Cutting planes from counting electrons and coupling spins: 7 electrons in 6 orbitals of NC···H···OCH₃ with H1 1.46 Å from C2 and 1.08 Å from O

The reacting complex NC···H···OCH₃, with H1 1.46 Å from C2 and 1.08 Å from O, in a straight line. Bond lengths in Å: C2–N 1.14. We keep 7 electrons in 6 localized ROHF/6-31G orbitals of the doublet, and freeze the other 24. Filled in the mean field: 1 = s(O), 2 = σ(C2–H1–O), 3 = π(C2–N). Half filled: 4 = sp(C2) + p(O). Empty: 5 = π*(C2–N), 6 = σ*(C2–H1–O).

H = Σ h_pq E_pq + ½ Σ (pq|rs)(E_pq E_rs − δ_qr E_ps), where E_pq = a_p†a_q + b_p†b_q, and a and b annihilate up and down electrons. Our bounds are for this finite model, defined by these rounded integrals, with h_pq = h_qp, (pq|rs) = (qp|rs) = (rs|pq) and all others zero. Repulsion integrals under 12 were replaced by their mean field. All energies are in millihartree.
h11 = −3644, h22 = −2981, h33 = −2215, h44 = −2883, h55 = −1921, h66 = −2349, h12 = −228, h13 = −5, h14 = 100, h16 = −144, h23 = 1, h24 = 152, h26 = 9, h35 = −256, h45 = −1, h46 = 27, h56 = 2
(11|11) = 849, (11|22) = 384, (11|33) = 181, (11|44) = 623, (11|55) = 194, (11|66) = 534, (22|22) = 547, (22|33) = 335, (22|44) = 395, (22|55) = 376, (22|66) = 548, (33|33) = 519, (33|44) = 224, (33|55) = 526, (33|66) = 286, (44|44) = 578, (44|55) = 243, (44|66) = 477, (55|55) = 557, (55|66) = 318, (66|66) = 668
(12|12) = 32, (14|14) = 106, (16|16) = 68, (23|23) = 19, (24|24) = 112, (25|25) = 34, (26|26) = 111, (35|35) = 159, (46|46) = 79, (56|56) = 12
(11|12) = 39, (11|14) = 26, (11|16) = 137, (11|24) = −159, (11|26) = −28, (11|35) = 36, (11|46) = −114, (22|12) = 16, (22|14) = −57, (22|16) = −26, (22|24) = 60, (22|26) = −16, (22|35) = 101, (22|46) = 58, (33|12) = −15, (33|14) = −31, (33|16) = −25, (33|24) = 85, (33|26) = 51, (33|35) = −40, (33|46) = 63, (44|12) = 13, (44|14) = 27, (44|16) = 65, (44|24) = −106, (44|35) = 48, (44|46) = −87, (55|12) = −18, (55|14) = −36, (55|16) = −29, (55|24) = 99, (55|26) = 60, (55|35) = −24, (55|46) = 74, (66|12) = 56, (66|14) = −71, (66|24) = −24, (66|26) = −88, (66|35) = 81, (66|46) = 14
(12|14) = −44, (12|24) = −24, (12|26) = −35, (14|24) = −22, (14|26) = 12, (14|46) = −17, (16|24) = −46, (16|26) = 19, (16|46) = −51, (23|25) = 25, (23|45) = 14, (23|56) = 14, (24|26) = 41, (24|35) = 33, (24|46) = 79, (25|34) = 14, (25|36) = 13, (25|45) = 19, (25|56) = 18, (26|35) = 22, (35|46) = 24

How far can a lower bound on the energy E of the lowest doublet be raised by linear inequalities that can be derived by hand, with no new matrix conditions? The variational 2-RDM (two-electron reduced density matrix) lower bound, or bootstrap, is a semidefinite program. Its unknowns are the one- and two-body moments (expectation values), and it minimizes ⟨H⟩ under conditions that the true state meets. The moments that it finds, the minimizer, need not be those of any state. They can be taken real, and averaged over spin rotations. For an open shell, averaging over rotations makes the program smaller but the bound weaker. We start with the sum rules ⟨N⟩ = 7, ⟨E_pq N⟩ = 7⟨E_pq⟩ and ⟨S²⟩ = ¾, and with ⟨O†O⟩ ≥ 0 for every O that removes two electrons (the P condition), adds two (Q) or moves one (G). At each step we try several further conditions, and keep the cheapest that gains at least two thirds as much as the best.

For orbital 1, say, n1 = E11, m1 = 2 − n1, q1 = n1 − 1, S1 is its spin, and z1, s1 and d1 project on zero, single and double occupation. A configuration lists the number of electrons in each orbital. The upper bound comes from a trial state, here the lowest doublet eigenvector, at −12943.946. Its main configurations, with their weights rounded down, are 222100 92.7%, 220120 2.9%, 212101 1.2%, 212200 1.2%, 202102 0.36%, 211210 0.33%. Numbers are computed in floating point unless they are called proved. Proved bounds are rounded outwards. Unproved energies and gains can be off by 1 in their last digit, as we round them so that they add up. Working uses the printed numbers, an expectation value given without working uses the unrounded moments, and a 0 may be a small number rounded.

Step 1. P, Q and G give −12956.486, which leaves a gap of 12.540. We show a few of the moments, rounded, in units of 10⁻⁴. We mostly pick ones that differ a lot from the trial state's, or that a test below depends on.
moment | meaning | trial state | minimizer
q4 | excess electrons in orbital 4 | 202 | 415
z3 | π(C2–N) empty | 313 | 360
m3n5 | holes in π(C2–N) times electrons in π*(C2–N) | 1305 | 1541
S1·S3 | spin correlation of s(O) and π(C2–N) | −1 | 2
S3·S4 | spin correlation of π(C2–N) and orbital 4 | −4 | 168
E64 | an electron from orbital 4 to σ*(C2–H1–O) | 390 | 523
E62² | a pair from σ(C2–H1–O) to σ*(C2–H1–O) | −1215 | −1596
Against the trial state, the minimizer changes the terms of H that move no electrons by +15.04. Among the others, it saves most on moving a pair from σ(C2–H1–O) to σ*(C2–H1–O) (−4.23), then an electron from orbital 4 to σ*(C2–H1–O) (−3.27), then a pair from σ(C2–H1–O) to π*(C2–N) (−2.48).

To find the numbered tests, we scan thousands of simple inequalities at the minimizer, and pick a few that it breaks, favouring short ones with a large estimated gain.

(1) The spin of orbital 4 can couple to π(C2–N) only while that holds one electron, and S3·S4 is −¾ in a singlet and ¼ in a triplet. So S3·S4 ≤ ¼ s3.
⟨¼ s3 − S3·S4⟩ = ¼(195) − 168 ≈ −119, which is impossible. The trial state gives 18.

(2) An odd number of electrons in π(C2–N), orbital 4 and π*(C2–N) leaves a net spin. With Y = m3 − q4 − n5 and T = S3 − S4 + S5, Y + 2Tz is odd, so its square is at least 1, and averaging over rotations gives 3Y² + 4T² ≥ 3.
⟨Y²⟩ = ⟨1 + m3 + n5 + 2 z3 − s4 + 2 d5 − 2 m3q4 − 2 m3n5 + 2 q4n5⟩ = 10000 + 914 + 780 + 2(360) − 9569 + 2(389) − 2(173) − 2(1541) + 2(52) = 299
⟨T²⟩ = ⟨¾ s3 + ¾ s4 + ¾ s5 − 2 S3·S4 + 2 S3·S5 − 2 S4·S5⟩ = ¾(195) + ¾(9569) + ¾(3) − 2(168) + 2(−5) − 2(60) ≈ 6859
⟨3Y² + 4T² − 3⟩ = 3(299) + 4(6859) − 30000 = −1667, which is impossible. The trial state gives 351. Mixing in 1667/2018 ≈ 83% of the trial state would repair it, so alone it can close at most that much of the gap.

(3) While π(C2–N) holds one electron, the other orbitals have spin 0 or 1, to make ½ in all. Then S3·S = ½(S² + S3² − (S − S3)²) is ¾ or −¼. So S3·S ≤ ¾ s3.
⟨S3·S⟩ = ⟨¾ s3 + S1·S3 + S2·S3 + S3·S4 + S3·S5 + S3·S6⟩ = ¾(195) + 2 + (−66) + 168 + (−5) + (−6) ≈ 239
⟨¾ s3 − S3·S⟩ = ¾(195) − 239 ≈ −93, which is impossible. The trial state gives 43. So alone it can close at most 93/136 ≈ 68% of the gap.

A triangle inequality says that the probabilities of an occupation pattern on three spin orbitals and of its opposite have a nonnegative sum.
A condition's cost is its number of Lagrange multipliers: one for an equation or inequality, and r(r + 1)/2 for each spin block with r rows, which makes 2034 for P, Q and G. Its gain is the rise in the bound when we add it and solve again.
condition | cost | gain
(1) alone | 1 | 0.582
(2) alone | 1 | 0.817
(3) alone | 1 | 0.447
(1), (2) and (3) | 3 | 1.025
(3) for every choice of orbitals | 6 | 1.159
(1) for every choice of orbitals | 30 | 0.901
(2) for every choice of orbitals | 60 | 1.663
all triangle inequalities | 440 | 2.289
We keep (2) for every choice of orbitals, and the gap falls to 10.877.

Step 2.
moment | meaning | trial state | minimizer
d6 | σ*(C2–H1–O) doubly occupied | 47 | 99
m2n5 | holes in σ(C2–H1–O) times electrons in π*(C2–N) | 89 | 487
m2n6 | holes in σ(C2–H1–O) times electrons in σ*(C2–H1–O) | 350 | 520
S3·S4 | spin correlation of π(C2–N) and orbital 4 | −4 | 57
E62² | a pair from σ(C2–H1–O) to σ*(C2–H1–O) | −1215 | −1544

(4) The spin of σ*(C2–H1–O) can't pair fully with s(O) and orbital 4 at once. They have spin j ≤ 1, and its product with a spin ½ is at least −(j + 1)/2. So S6·(S1 + S4) ≥ −s6.
⟨s6 + S1·S6 + S4·S6⟩ = 121 + (−25) + (−139) = −43, which is impossible. The trial state gives 93. So alone it can close at most 43/136 ≈ 32% of the gap.

(5) An odd number of electrons in s(O), σ(C2–H1–O), orbital 4 and σ*(C2–H1–O) leaves a net spin. With Y = m1 + m2 − q4 − n6 and T = S1 + S2 + S4 + S6, Y + 2Tz is odd, so 3Y² + 4T² ≥ 3.
⟨Y²⟩ = ⟨1 + m1 + m2 + n6 + 2 z1 + 2 z2 − s4 + 2 d6 + 2 m1m2 − 2 m1q4 − 2 m1n6 − 2 m2q4 − 2 m2n6 + 2 q4n6⟩ = 10000 + 103 + 541 + 319 + 2(13) + 2(116) − 9622 + 2(99) + 2(99) − 2(74) − 2(126) − 2(266) − 2(520) + 2(37) = 97
⟨T²⟩ = ⟨¾ s1 + ¾ s2 + ¾ s4 + ¾ s6 + 2 S1·S2 + 2 S1·S4 + 2 S1·S6 + 2 S2·S4 + 2 S2·S6 + 2 S4·S6⟩ = ¾(78) + ¾(309) + ¾(9622) + ¾(121) + 2(7) + 2(−11) + 2(−25) + 2(−72) + 2(16) + 2(−139) = 7149.5
⟨3Y² + 4T² − 3⟩ = 3(97) + 4(7149.5) − 30000 = −1111, which is impossible. The trial state gives 112.

(6) Let T = S3 + S5, the spin of π(C2–N) and π*(C2–N), and R = S − T. They must couple to spin ½, so T·S = ½(S² + T² − R²) is 0 if T² = 0, and otherwise has these ranges: T² = ¾, −¼ to ¾; T² = 2, −½ to 1. So T² − T·S ≥ 0.
⟨T·R⟩ = ⟨S1·S3 + S2·S3 + S3·S4 + S3·S6 + S1·S5 + S2·S5 + S4·S5 + S5·S6⟩ = 9 + (−12) + 57 + 34 + 16 + 16 + (−9) + (−3) = 108
With T·S = T² + T·R, ⟨T² − T·S⟩ = ⟨−T·R⟩ = −108, which is impossible. The trial state gives 43. So alone it can close at most 108/151 ≈ 72% of the gap.

condition | cost | gain
(4) alone | 1 | 0.168
(5) alone | 1 | 1.172
(6) alone | 1 | 0.546
(3) for every choice of orbitals | 6 | 0.566
(6) for every choice of orbitals | 15 | 0.753
(4) for every choice of orbitals | 60 | 0.168
all triangle inequalities | 440 | 0.626
We keep (5) alone, and the gap falls to 9.705.

Step 3.
moment | meaning | trial state | minimizer
m2n5 | holes in σ(C2–H1–O) times electrons in π*(C2–N) | 89 | 469
m3n5 | holes in π(C2–N) times electrons in π*(C2–N) | 1305 | 1434
n5n6 | electrons in π*(C2–N) times electrons in σ*(C2–H1–O) | 34 | 370
E52² | a pair from σ(C2–H1–O) to π*(C2–N) | −334 | −955
E62² | a pair from σ(C2–H1–O) to σ*(C2–H1–O) | −1215 | −1545

(7) An odd number of electrons in σ(C2–H1–O), π(C2–N) and π*(C2–N) leaves a net spin. With Y = m2 + m3 − n5 − 1 and T = S2 + S3 + S5, Y + 2Tz is odd, so 3Y² + 4T² ≥ 3.
⟨Y²⟩ = ⟨1 − m2 − m3 + 3 n5 + 2 z2 + 2 z3 + 2 d5 + 2 m2m3 − 2 m2n5 − 2 m3n5⟩ = 10000 − 545 − 746 + 3(790) + 2(104) + 2(337) + 2(380) + 2(332) − 2(469) − 2(1434) = 9579
⟨T²⟩ = ⟨¾ s2 + ¾ s3 + ¾ s5 + 2 S2·S3 + 2 S2·S5 + 2 S3·S5⟩ = ¾(338) + ¾(72) + ¾(31) + 2(−28) + 2(−16) + 2(−4) ≈ 235
⟨3Y² + 4T² − 3⟩ = 3(9579) + 4(235) − 30000 = −323, which is impossible. The trial state gives 73. So alone it can close at most 323/396 ≈ 82% of the gap.

condition | cost | gain
(7) alone | 1 | 0.055
(6) for every choice of orbitals | 15 | 0.100
(7) for every choice of orbitals | 20 | 0.055
all triangle inequalities | 440 | 0.055
The last addition has cut the gain of (6) for every choice of orbitals from 0.753 to 0.100. We keep (6) for every choice of orbitals, and the gap falls to 9.605.

One more scan finds no promising inequality that differs much from the earlier tests, so we stop.

Erdahl's T1 condition is ⟨O†O + OO†⟩ ≥ 0 for any sum O of products of three annihilators. The three-body terms cancel. T2 is like T1, but for products of a creator followed by two annihilators. T2′ extends T2 by letting each of its two squares add its own single annihilators, on any of the same orbitals, to O.
These three additions cost 76, and close 23% of the gap. Leaving out each addition in turn would lose 0.607, 0.519 and 0.100. For comparison, P, Q and G would leave 3.748 with all of T1 at a cost of 2695, or 0.289 with all of T2′ at a cost of 30201. On top of all of T2′, our inequalities would add next to nothing.

For the member of the multiplet with Sz = S, which S₊ annihilates, instead of the average over rotations, P, Q and G alone would cost 5772 and leave an energy gap of 4.761.

For the conditions that we kept, the Lagrange multipliers write H as a constant plus terms with nonnegative expectation values (a sum-of-squares certificate, too long to print). Rounding them and the trial state, checking in exact arithmetic and rounding the result outwards proves −12953.551 ≤ E ≤ −12943.946.
Evaluating the certificate in the trial state shows where the remaining gap is, rounded so as to add up: 1.377 in P, 1.459 in Q, 6.195 in G, 0.201 in (2) for every choice of orbitals, 0.208 in (5) and 0.165 in (6) for every choice of orbitals.